Certifying the spin gap of a C₁₂H₁₀ cation with one square and one pentagon in the Pariser–Parr–Pople model

The neutral parent is C₁₂H₁₀, with the SMILES C=C1C(=C)C2=C(C1=C)C(=C)C2=C. Its 12 carbons, numbered in that order, have one π orbital each, and the 13 bonds are 1–2–3–4, 5–6–7–8, 9–10, 11–12, 2–7, 3–5, 5–11, 6–9 and 9–11. The Hamiltonian is H = −Σ tᵢⱼhᵢⱼ + U Σ nᵢ↑nᵢ↓ + Σ Vᵢⱼ(nᵢ − 1)(nⱼ − 1), where hᵢⱼ = Σσ (c†ᵢσ cⱼσ + h.c.) hops along a bond. The hopping tᵢⱼ is 2.6 eV on 1–2, 3–4, 5–6, 7–8, 9–10 and 11–12, and 2.2 eV on the other bonds, with U = 11.26 eV. The geometry is idealized as flat, with bonds of 1.4 Å, regular rings and radial bonds from the rings. The last sum has each pair of atoms once. At r Å apart, Vᵢⱼ is Ohno's form U/√(1 + (Ur/14.4)²) rounded to 0.01 eV, which at the shortest distances gives 7.59 eV at 1.40 Å, 6.11 eV at 1.98 Å and 5.54 eV at 2.265 Å.

For 11 π electrons in this finite lattice model, E(S) is the lowest energy with total spin S. Which spin lies lowest, and by how much?

Bounds are rounded outwards (lower ones down, upper ones up). Gaps and percentages come from the rounded numbers.

The Hückel levels are −6.032, −4.333, −3.215, −2.024, −1.933, −0.955, 1.055, 1.527, 2.134, 3.165, 4.882 and 5.727 eV, so 11 free electrons leave an open shell, with one in the orbital at −0.955 eV. Atom by atom, the frontier orbital is (0.33, 0.12, −0.17, −0.46, 0.35, 0.35, −0.17, −0.46, −0.09, −0.25, −0.09, −0.25) at −0.955 eV. The table has the first four of the six possible spins.

S | multiplets | free electrons | E(S) ≤ (Lanczos vector)
1/2 | 339,768 | −36.03 | −28.539
3/2 | 283,140 | −33.04 | −25.975
5/2 | 94,380 | −29.49 | −23.262
7/2 | 13,728 | −24.14 | −19.451

The trial states suggest Δ = E(3/2) − E(1/2) ≈ 2.564 eV, but a positive lower bound on Δ needs a lower bound on E(3/2) above −28.539 eV. We minimize ⟨H⟩ over moments for which ⟨A†B⟩ is a positive semidefinite matrix, and verify the dual solution in interval arithmetic. The sector enters as ⟨A†Z⟩ = 0 for Z = Σnᵢ − 11 and the total Sᶻ − S and S⁺, which annihilate a multiplet's top state. Moments are averaged over the symmetry (3↔7, 4↔8, 5↔6, 9↔11, 10↔12). Rung 0 draws A and B from 1, cᵢσ, nᵢ, nᵢ↑nᵢ↓, cᵢ↑cᵢ↓ and the spins Sᵢ, and each later rung adds a family, all together with adjoints, spin-rotated images and i ↔ j.

rung | added | moments | seconds | E(1/2) ≥ | E(3/2) ≥ | Δ ≥ | Δ ≤
0 | – | 474 and 474 | 0.8 | −37.665 | −34.804 | −6.265 | 11.690
1 | nᵢ↓cᵢ↑ on the 12 atoms | 680 and 680 | 1.2 | −33.440 | −31.517 | −2.978 | 7.465
2 | c†ᵢσ cⱼσ′ and cᵢσ cⱼσ′ on the 13 bonds | 1950 and 1950 | 15 | −30.813 | −28.741 | −0.202 | 4.838
3 | Sᶻᵢcⱼ↑ + S⁻ᵢcⱼ↓ on the 13 bonds | 2708 and 2708 | 27 | −30.194 | −28.121 | 0.418 | 4.219
4 | nᵢcⱼ↑ on the 13 bonds | 3959 and 3959 | 65 | −29.688 | −27.642 | 0.897 | 3.713

Rung 3 is the first to prove Δ > 0, and the last bracket is 110% as wide as the expected gap. For the other spins, rung 2 without the condition on S⁺ gives E(S) ≥ −25.663 eV for all S ≥ 5/2. So the ground state is a doublet, and these bounds put every other spin at least 0.897 eV higher. The differences of each rung's two lower bounds, 1.923, 2.072, 2.073 and 2.046 eV from rung 1 on, are only estimates. At rung 2, a rotation-invariant mixture with only ⟨S²⟩ ≥ 15/4 has 845 moments and gives E(3/2) ≥ −30.959 eV, a loss of 2.218 eV. Keeping Sᶻ = 3/2 but dropping the condition on S⁺ gives −28.748 eV, a loss of 0.007 eV.

Some uncertified moments at rung 4, beside the symmetry-averaged trial states', are:

moment | S = 1/2, optimum | S = 1/2, trial | S = 3/2, optimum | S = 3/2, trial
⟨Sᶻ₁⟩ | 0.054 | 0.035 | 0.180 | 0.036
⟨Sᶻ₂⟩ | 0.003 | −0.003 | 0.037 | −0.002
⟨Sᶻ₃⟩ | −0.005 | −0.020 | 0.025 | −0.005
⟨Sᶻ₄⟩ | 0.117 | 0.142 | 0.241 | 0.257
⟨Sᶻ₅⟩ | 0.063 | 0.087 | 0.151 | 0.169
⟨Sᶻ₉⟩ | 0.003 | −0.003 | 0.042 | 0.060
⟨Sᶻ₁₀⟩ | 0.044 | 0.029 | 0.182 | 0.252
⟨h₁₂⟩ | 1.550 | 1.655 | 1.293 | 1.643
⟨h₂₃⟩ | 0.732 | 0.625 | 0.828 | 0.639
⟨h₃₄⟩ | 1.452 | 1.502 | 1.214 | 1.262
⟨h₃₅⟩ | 0.869 | 0.865 | 0.941 | 1.058
⟨h₅₆⟩ | 1.102 | 1.139 | 0.806 | 0.724
⟨h₅,₁₁⟩ | 0.755 | 0.681 | 0.825 | 0.771
⟨h₉,₁₀⟩ | 1.574 | 1.676 | 1.299 | 1.159
⟨h₉,₁₁⟩ | 0.593 | 0.481 | 0.714 | 0.808
electrons per orbital at −3.215 | 1.937 | 1.938 | 1.895 | 1.909
electrons per orbital at −2.024 | 1.875 | 1.907 | 1.537 | 1.870
electrons per orbital at −1.933 | 1.826 | 1.904 | 1.433 | 1.064
electrons per orbital at −0.955 | 1.038 | 0.998 | 1.011 | 1.025
electrons per orbital at 1.055 | 0.143 | 0.079 | 0.673 | 0.912